Weighted Anderson clusters for the spin-3/2 Heisenberg bond-alternating chain with biquadratic and bicubic exchange

Each cell n ∈ ℤ has spins aₙ and bₙ of length 3/2 (ħ = 1), and

H = Σₙ [aₙ·bₙ + 0.5 bₙ·aₙ₊₁ − 0.1 (aₙ·bₙ)² − 0.05 [(bₙ·aₙ₊₁)² + (aₙ·bₙ)³]].

Bound the ground-state energy per cell, e, by sharing each coupling among its copies in a finite cluster, equally and then optimally.

Gaps come from the printed, rounded bounds.

If the translates of K add up to H, then e is at least K's lowest level. All bounds are verified and rounded outwards. On the consecutive sites a₁, b₁, a₂, equal shares give

K = a₁·b₁ + (1/2) b₁·a₂ − (1/10) (a₁·b₁)² − (1/20) [(b₁·a₂)² + (a₁·b₁)³].

The sectors of K begin at −3.475 for total spin ½ (2 multiplets), −4.357 for 3/2 (4), −2.805 for 5/2 (3), −0.432 for 7/2 (2) and 2619/1280 ≈ 2.046 for 9/2 (1). So e ≥ −4.357.

On the consecutive sites a₁, b₁, a₂, b₂, a₃ (written a₁…a₃), equal shares give

K = (1/2) (a₁·b₁ + a₂·b₂) + (1/4) (b₁·a₂ + b₂·a₃) − (1/20) [(a₁·b₁)² + (a₂·b₂)²] − (1/40) [(b₁·a₂)² + (b₂·a₃)² + (a₁·b₁)³ + (a₂·b₂)³].

The lowest sectors of K begin at −4.013 for total spin ½ (20 multiplets), −4.261 for 3/2 (34), −3.729 for 5/2 (36) and −2.985 for 7/2 (30). So e ≥ −4.261.

The lowest multiplet has ⟨a₁·b₁⟩ = −2.94 and ⟨a₂·b₂⟩ = −2.59; ⟨b₁·a₂⟩ = −2.88 and ⟨b₂·a₃⟩ = −3.21; ⟨(a₁·b₁)²⟩ = 9.34 and ⟨(a₂·b₂)²⟩ = 8.09; ⟨(b₁·a₂)²⟩ = 9.24 and ⟨(b₂·a₃)²⟩ = 10.81; ⟨(a₁·b₁)³⟩ = −30.55 and ⟨(a₂·b₂)³⟩ = −25.54. To first order, moving part of a positive coupling to a copy with a higher mean, or of a negative coupling to a copy with a lower mean, raises the level, though the joint optimum need not follow this for every copy. Optimizing and rounding gives

K = 0.32 a₁·b₁ + 0.68 a₂·b₂ + 0.4 b₁·a₂ + 0.1 b₂·a₃ − 0.06 (a₁·b₁)² − 0.04 (a₂·b₂)² − 0.02 (b₁·a₂)² − 0.03 (b₂·a₃)² − 0.02 (a₁·b₁)³ − 0.03 (a₂·b₂)³.

The lowest sectors of K begin at −4.013 for total spin ½, −4.225 for 3/2, −3.805 for 5/2 and −3.372 for 7/2. So e ≥ −4.225. This cluster's −4.223 in the table below uses the shares before rounding.

Matrix-product states of bond dimension χ give e ≤ −3.972 (χ = 2), −4.084 (χ = 4), −4.121 (χ = 8), −4.128 (χ = 16), −4.130 (χ = 32) and −4.131 (χ = 48). For 6 of the 10 clusters tried, picked by their results, the table has the lower bound with equal shares, that level's total spin, and the bound with optimized shares. A gap is the distance to −4.131 as a fraction of that bound's depth below the infinite-temperature energy of −75/128.

cluster | spins | states | equal shares | total spin | gap | optimized | gap | time
a₁b₁a₂ | 3 | 64 | −4.357 | 3/2 | 6.4% | −4.357 | 6.4% | 0.01 s
a₁…b₂ | 4 | 256 | −4.357 | 0 | 6.4% | −4.357 | 6.4% | 0.01 s
a₁…a₃ | 5 | 1024 | −4.261 | 3/2 | 3.7% | −4.223 | 2.6% | 0.07 s
a₁…b₃ | 6 | 4096 | −4.254 | 0 | 3.5% | −4.222 | 2.6% | 0.6 s
b₁…a₄ | 6 | 4096 | −4.262 | 0 | 3.7% | −4.223 | 2.6% | 0.6 s
a₁…a₄ | 7 | 16384 | −4.222 | 3/2 | 2.6% | −4.180 | 1.4% | 1 s

So −4.180 ≤ e ≤ −4.131. The lower bound comes from the row a₁…a₄, by a separate certificate that is not printed.

On a₁…a₄, the rounded shares below, listed from left to right, prove e ≥ −4.187. This cluster's −4.180 in the table above uses the shares before rounding. At the optimum, some state of the lowest level gives all copies of a term one mean. The means are uncertified.

term | copies' means at equal shares | new shares | common mean at the optimum | trial state
aₙ·bₙ | −2.97, −2.71, −2.57 | 0.14, 0.5, 0.36 | −2.737 | −2.691
bₙ·aₙ₊₁ | −2.86, −2.94, −3.23 | 0.2, 0.27, 0.03 | −2.964 | −2.936
(aₙ·bₙ)² | 9.44, 8.44, 8.01 | −0.03, −0.04, −0.03 | 8.542 | 8.351
(bₙ·aₙ₊₁)² | 9.13, 9.51, 10.91 | −0.01, −0.02, −0.02 | 9.594 | 9.464
(aₙ·bₙ)³ | −30.99, −27.02, −25.24 | −0.01, −0.02, −0.02 | −27.457 | −26.716

Periodic rings have the uncertified energies per cell −4.3567 for 2 cells (below [−4.180, −4.131]), −4.2207 for 3 (below) and −4.1789 for 4 (inside).

With coupling J on (aₙ·bₙ)³, the cluster a₁…a₃ has these rounded best shares. The upper bounds use χ ≤ 16.

J | equal-share bound | shares of aₙ·bₙ | bₙ·aₙ₊₁ | (aₙ·bₙ)² | (bₙ·aₙ₊₁)² | (aₙ·bₙ)³ | e ≥ | e ≤
−0.025 | −5.057 | 0.3, 0.7 | 0.4, 0.1 | 0, −0.1 | 0, −0.05 | 0, −0.025 | −5.009 | −4.894
−0.075 | −3.650 | 0.4, 0.6 | 0.475, 0.025 | −0.06, −0.04 | −0.01, −0.04 | −0.035, −0.04 | −3.613 | −3.544
−0.1 | −3.208 | 0.44, 0.56 | 0.47, 0.03 | −0.06, −0.04 | −0.02, −0.03 | −0.05, −0.05 | −3.171 | −3.115
−0.15 | −2.832 | 0.48, 0.52 | 0.49, 0.01 | −0.05, −0.05 | −0.04, −0.01 | −0.07, −0.08 | −2.807 | −2.796